Order of two Bloch levels at k = (0, 0, 1) in a body-centred tetragonal lattice with space group I4mm

A particle in the infinite continuum has H = −∇² + V, with

V = −0.8 C₁ + 0.6 C₂
C₁ = cos x cos z + cos y cos z
C₂ = cos x cos y sin 2z

The coordinates are the phases bᵢ·r of the conventional cell's reciprocal basis, so ∇² = ∂x² + ∂y² + 0.75∂z², with energies in units of ħ²b₁²/2m. Reciprocal vectors G = (h, j, l) have integer entries with h + j + l even, and |G|² = h² + j² + 0.75l².

At Bloch vector k = (0, 0, 1), sector A is even under (x, y, z) → (−x, y, z), and odd under (y, x, z). Sector B is even under (x, −y, z), and odd under (−x, y, z). Bound their lowest levels, E_A and E_B, and Δ = E_B − E_A.

Bounds are rounded outwards (lower ones down, upper ones up). Percentages, and bounds on Δ for this V, come from the printed numbers.

Term by term V ≥ −(0.8×2 + 0.6×1) = −2.2, and subdividing the cell proves V ≥ v = −1.92.

Sector A has symmetrized waves of kinetic energy 1, 4, 4, …, of which eleven are needed.

function | kinetic energy t | mean square
f₁ = cos x − cos y | 1 | 1
f₂ = cos x cos 2z − cos y cos 2z | 4 | 1/2
f₃ = cos x sin 2z − cos y sin 2z | 4 | 1/2
f₄ = cos 2x cos z − cos 2y cos z | 4.75 | 1/2
f₅ = cos 2x cos y − cos x cos 2y | 5 | 1/2
f₆ = cos 2x cos y cos 2z − cos x cos 2y cos 2z | 8 | 1/4
f₇ = cos 2x cos y sin 2z − cos x cos 2y sin 2z | 8 | 1/4
f₈ = cos 3x − cos 3y | 9 | 1
f₉ = cos 3x cos y sin z − cos x cos 3y sin z | 10.75 | 1/4
f₁₀ = cos 3x cos 2z − cos 3y cos 2z | 12 | 1/2
f₁₁ = cos 3x cos y sin 3z − cos x cos 3y sin 3z | 16.75 | 1/4

C₁f₁ = (1/2) f₄
C₂f₁ = −(1/2) f₃ + (1/2) f₇
Vf₁ = −0.3 f₃ − 0.4 f₄ + 0.3 f₇
C₁f₄ = (1/4) f₁ + (1/4) f₂ + (1/2) f₅ + (1/2) f₆ + (1/4) f₈ + (1/4) f₁₀
C₂f₄ = (1/4) f₉ + (1/4) f₁₁
Vf₄ = −0.2 f₁ − 0.2 f₂ − 0.4 f₅ − 0.4 f₆ − 0.2 f₈ + 0.15 f₉ − 0.2 f₁₀ + 0.15 f₁₁

So f₁ has energy θ = 1, and squared couplings (after normalization) w₃ = 0.3²/2 = 0.045, w₄ = 0.4²/2 = 0.08 and w₇ = 0.3²/4 = 0.0225. Orthogonal to f₁ and f₄, H ≥ t + v ≥ 4 − 1.92 = 2.08. So E = 0.9345 is a lower bound if the Schur complement of H − E on f₁ and f₄ is nonnegative. Each other function lowers that by at most the product of its couplings over t + v − E, which leaves [[a, b], [b, c]], with
a = 0.0655 − 0.045/1.1455 − 0.0225/5.1455 ≥ 0.02184
c = 1.90775 − 0.02/1.1455 − 0.08/2.1455 − 0.04/5.1455 − 0.04/6.1455 − 0.005625/7.8955 − 0.02/9.1455 − 0.005625/13.8955 ≥ 1.83541
b = −0.2
As a > 0 and ac ≥ b², E_A ≥ 0.9345. From above, f₁ + u f₄ has energy (1 − 0.4 u + 2.375 u²)/(1 + 0.5 u²), and u = 0.11 gives E_A ≤ 0.9789.

Sector B starts at t = 1, 2.75, 2.75, …, of which 13 are needed.

function | t | mean square
g₁ = sin x | 1 | 1/2
g₂ = sin x cos y cos z | 2.75 | 1/8
g₃ = sin x cos 2z | 4 | 1/4
g₄ = sin 2x sin z | 4.75 | 1/4
g₅ = sin 2x cos z | 4.75 | 1/4
g₆ = sin 2x cos y | 5 | 1/4
g₇ = sin x cos 2y | 5 | 1/4
g₈ = sin 2x cos y sin 2z | 8 | 1/8
g₉ = sin 2x cos y cos 2z | 8 | 1/8
g₁₀ = sin x cos 2y cos 2z | 8 | 1/8
g₁₁ = sin 2x cos 2y sin z | 8.75 | 1/8
g₁₂ = sin 2x sin 3z | 10.75 | 1/4
g₁₃ = sin 2x cos 2y sin 3z | 14.75 | 1/8

C₁g₁ = g₂ + (1/2) g₅
C₂g₁ = (1/2) g₈
Vg₁ = −0.8 g₂ − 0.4 g₅ + 0.3 g₈
C₁g₂ = (1/4) g₁ + (1/4) g₃ + (1/4) g₆ + (1/4) g₇ + (1/4) g₉ + (1/4) g₁₀
C₂g₂ = (1/8) g₄ + (1/8) g₁₁ + (1/8) g₁₂ + (1/8) g₁₃
Vg₂ = −0.2 g₁ − 0.2 g₃ + 0.075 g₄ − 0.2 g₆ − 0.2 g₇ − 0.2 g₉ − 0.2 g₁₀ + 0.075 g₁₁ + 0.075 g₁₂ + 0.075 g₁₃

Here θ = 1, and w₂ = 0.8²/4 = 0.16, w₅ = 0.4²/2 = 0.08 and w₈ = 0.3²/4 = 0.0225. Keeping g₁ and g₂, with E = 0.829 below 2.75 − 1.92:
a = 0.171 − 0.08/2.001 − 0.0225/5.251 ≥ 0.1267
c = 0.48025 − 0.02/1.251 − 0.0028125/2.001 − 0.04/2.251 − 0.02/5.251 − (9/6400)/6.001 − 0.0028125/8.001 − (9/6400)/12.001 ≥ 0.4405
b = −0.2
As a > 0 and ac ≥ b², E_B ≥ 0.829. From above, g₁ + u g₂ has energy (1 − 0.4 u + 0.6875 u²)/(1 + 0.25 u²), and u = 0.44 gives E_B ≤ 0.913.

So far −0.1499 ≤ Δ ≤ −0.0215, which already puts B lower. Now let P project on a sector's n functions of least kinetic energy, listed above or not. Ritz's upper bound ignores the rest. Schur's lower bound keeps the couplings to them, but lowers V to −1.92 among them. Aronszajn's lowers W = V + 1.92 ≥ 0 to WP(PWP)⁻¹PW, and also bounds the second level, which Temple's inequality needs.

sector | n | Ritz (upper) | Schur | Aronszajn | Temple | (upper − best lower)/splitting | time
A | 1 | 1.000 | 0.915 | 0.918 | 0.863 | 107% | 5 ms
A | 3 | 0.986 | 0.938 | 0.939 | 0.929 | 61% | 3 ms
A | 8 | 0.96066 | 0.96047 | 0.96047 | 0.96016 | 0.25% | 4 ms
A | 18 | 0.960525 | 0.960507 | 0.960507 | 0.960442 | 0.023% | 5 ms
A | 41 | 0.96050960 | 0.96050958 | 0.96050958 | 0.96050951 | 2.6×10⁻⁵% | 8 ms
B | 1 | 1.00 | 0.49 | 0.54 | no bound | 600% | 4 ms
B | 3 | 0.913 | 0.862 | 0.864 | 0.809 | 64% | 4 ms
B | 7 | 0.892 | 0.879 | 0.880 | 0.865 | 16% | 4 ms
B | 17 | 0.88407 | 0.88373 | 0.88374 | 0.88253 | 0.43% | 5 ms
B | 42 | 0.8837936 | 0.8837908 | 0.8837908 | 0.8837693 | 0.0036% | 8 ms
B | 93 | 0.88379114 | 0.88379112 | 0.88379112 | 0.88379088 | 2.6×10⁻⁵% | 27 ms

Hence −0.07671848 ≤ Δ ≤ −0.07671844, and B is lower. Among all the levels at this k (uncertified), E_A is band 5 and E_B is shared by bands 3 and 4.

First-order perturbation theory gives Δ = 0, missing the splitting. Second order gives 1 − 0.045/3 − 0.08/3.75 − 0.0225/7 ≈ 0.960452 for A, which is provably too low, by about 0.075% of |Δ|. For B it gives 1 − 0.16/1.75 − 0.08/3.75 − 0.0225/7 ≈ 0.884024, which is provably too high, by about 0.30% of |Δ|.

With λV in place of V, the two unrounded second-order sums predict Δ ≈ −0.07643 λ².

λ | predicted | certified Δ
−1 | −0.0764 | [−0.0768, −0.0767]
0.25 | −0.00478 | [−0.00478, −0.00477]
0.5 | −0.0191 | [−0.0192, −0.0191]
1 | −0.0764 | [−0.0768, −0.0767]
2 | −0.306 | [−0.308, −0.307]
4 | −1.22 | [−1.15, −1.14]